Solvable potentials from below for a well between two plateaus

(a) A particle on the line has H = −d²/dx² + V with V = 20 tanh⁴x − 2 tanh²x − (1/2) tanh x (ħ²/2m = 1). E₀ < E₁ < … are its levels. Bound the first levels from below, each by its own solvable potential, and enclose the spacing E₁ − E₀.
(b) As in (a), with V = 20 tanh⁴x − 2 tanh²x − 4 tanh x.

Bounds are rounded outwards (lower ones down, upper ones up). Percentages and bounds on E₁ − E₀ come from the rounded numbers as printed.

(a) Put t = tanh x ∈ (−1, 1), so that t′ = 1 − t² and V = 20t⁴ − 2t² − t/2, which tends to 37/2 on the left and 35/2 on the right.

By the min–max principle, V ≥ V₀ + C everywhere puts each level at least C above the matching level of V₀. The best V₀ can differ for each n.

Level n = 0. The Rosen–Morse potential V₀ = 6t² − t/2 has levels eₙ = 6 − (2 − n)² − (1/16)/(2 − n)² while 2 − n > 1/2, and a continuum from 11/2. Since
  V − V₀ + 4/5 = 20t⁴ − 8t² + 4/5 = 20(t² − 1/5)² ≥ 0
min–max gives E₀ ≥ 127/64 − 4/5 = 379/320.

Level n = 1. The Rosen–Morse potential V₀ = 12t² − t/2 has levels eₙ = 12 − (3 − n)² − (1/16)/(3 − n)² while 3 − n > 1/2, and a continuum from 23/2. Since
  V − V₀ + 49/20 = 20t⁴ − 14t² + 49/20 = 20(t² − 7/20)² ≥ 0
min–max gives E₁ ≥ 511/64 − 49/20 = 1771/320.

Level n = 2. The Rosen–Morse potential V₀ = 20t² − 2t/5 has levels eₙ = 20 − (4 − n)² − (1/25)/(4 − n)² while 4 − n > √5/5, and a continuum from 98/5. Since
  V − V₀ + 37/6 = 20t⁴ − 22t² − t/10 + 37/6 = 20(t² − 11/20)² + (7/60 − t/10) ≥ 0
min–max gives E₂ ≥ 1599/100 − 37/6 = 2947/300.

Upper bounds. The eigenvalues of H on any two-dimensional subspace, its Ritz values, lie above E₀ and E₁ in turn. Take φ = (sech x)^(5/2) and the orthogonal χ = tφ. Matrix elements are taken as (g, Hh) = ∫(g′h′ + Vgh). Averaging over the normalized φ², (n + 5)⟨tⁿ⁺¹⟩ = n⟨tⁿ⁻¹⟩, so ⟨t⟩ = 0, ⟨t²⟩ = 1/6, ⟨t³⟩ = 0, ⟨t⁴⟩ = 1/16, ⟨t⁵⟩ = 0 and ⟨t⁶⟩ = 1/32. Then
  (φ, Hφ) = ⟨20t⁴ + 17t²/4 − t/2⟩ = 5/4 + 17/24 = 47/24
  (φ, Hχ) = ⟨20t⁵ + 27t³/4 − t²/2 − 5t/2⟩ = −1/12
  (χ, Hχ) = ⟨20t⁶ + 41t⁴/4 − t³/2 − 7t² + 1⟩ = 5/8 + 41/64 − 7/6 + 1 = 211/192
  ‖χ‖² = ⟨t²⟩ = 1/6
The Ritz values solve (E − 47/24)(E − 211/32) = 1/24, so E₀ ≤ 821/192 − √((445/192)² + 1/24) < 1.95 and E₁ ≤ 821/192 + √((445/192)² + 1/24) < 6.61.

So 1.18 ≤ E₀ ≤ 1.95 and 5.53 ≤ E₁ ≤ 6.61, which gives 3.58 ≤ E₁ − E₀ ≤ 5.43. Numerically (not certified) the levels are 1.902, 6.537 and 11.401, so the lower bounds 1.18, 5.53 and 9.82 miss by 16%, 22% and 34% of the first spacing.

(b) Put t = tanh x ∈ (−1, 1), so that t′ = 1 − t² and V = 20t⁴ − 2t² − 4t, which tends to 22 on the left and 14 on the right.

Level n = 0. The Rosen–Morse potential V₀ = 117t²/16 − 27t/8 has levels eₙ = 117/16 − (9/4 − n)² − (729/256)/(9/4 − n)² while 9/4 − n > 3√3/4, and a continuum from 63/16. Since
  V − V₀ + 7/5 = 20t⁴ − 149t²/16 − 5t/8 + 7/5 = 20(t² − 1/4)² + (11/16)(t − 5/11)² + 7/880 ≥ 0
min–max gives E₀ ≥ 27/16 − 7/5 = 23/80.

Level n = 1. The Rosen–Morse potential V₀ = 63t²/4 − 7t/2 has levels eₙ = 63/4 − (7/2 − n)² − (49/16)/(7/2 − n)² while 7/2 − n > √7/2, and a continuum from 49/4. Since
  V − V₀ + 13/3 = 20t⁴ − 71t²/4 − t/2 + 13/3 = 20(t² − 9/20)² + (1/4)(t − 1)² + 1/30 ≥ 0
min–max gives E₁ ≥ 901/100 − 13/3 = 1403/300.

Level n = 2. The Rosen–Morse potential V₀ = 20t² − 4t has levels eₙ = 20 − (4 − n)² − 4/(4 − n)² while 4 − n > √2, and a continuum from 16. Since
  V − V₀ + 121/20 = 20t⁴ − 22t² + 121/20 = 20(t² − 11/20)² ≥ 0
min–max gives E₂ ≥ 15 − 121/20 = 179/20.

Upper bounds. Take φ = e^(x/2) (sech x)^(5/2) and the orthogonal χ = (t − 1/5)φ. Averaging over the normalized φ², (n + 5)⟨tⁿ⁺¹⟩ = n⟨tⁿ⁻¹⟩ + ⟨tⁿ⟩, so ⟨t⟩ = 1/5, ⟨t²⟩ = 1/5, ⟨t³⟩ = 3/35, ⟨t⁴⟩ = 3/35, ⟨t⁵⟩ = 1/21 and ⟨t⁶⟩ = 1/21. Then
  (φ, Hφ) = ⟨20t⁴ + 17t²/4 − 13t/2 + 1/4⟩ = 12/7 + 17/20 − 13/10 + 1/4 = 53/35
  (φ, Hχ) = ⟨20t⁵ − 4t⁴ + 27t³/4 − 157t²/20 − 19t/20 + 9/20⟩ = 20/21 − 12/35 + 81/140 − 157/100 − 19/100 + 9/20 = −64/525
  (χ, Hχ) = ⟨20t⁶ − 8t⁵ + 221t⁴/20 − 51t³/5 − 189t²/50 + 41t/25 + 81/100⟩ = 20/21 − 8/21 + 663/700 − 153/175 − 189/250 + 41/125 + 81/100 = 898/875
  ‖χ‖² = ⟨t² − 2t/5 + 1/25⟩ = 1/5 − 2/25 + 1/25 = 4/25
The Ritz values solve (E − 53/35)(E − 449/70) = 1024/11025, so E₀ ≤ 111/28 − √((49/20)² + 1024/11025) < 1.5 and E₁ ≤ 111/28 + √((49/20)² + 1024/11025) < 6.5.

So 0.2 ≤ E₀ ≤ 1.5 and 4.6 ≤ E₁ ≤ 6.5, which gives 3.1 ≤ E₁ − E₀ ≤ 6.3. Numerically (not certified) the levels are 1.39, 6.33 and 10.84, so the lower bounds 0.2, 4.6 and 8.9 miss by 24%, 35% and 39% of the first spacing.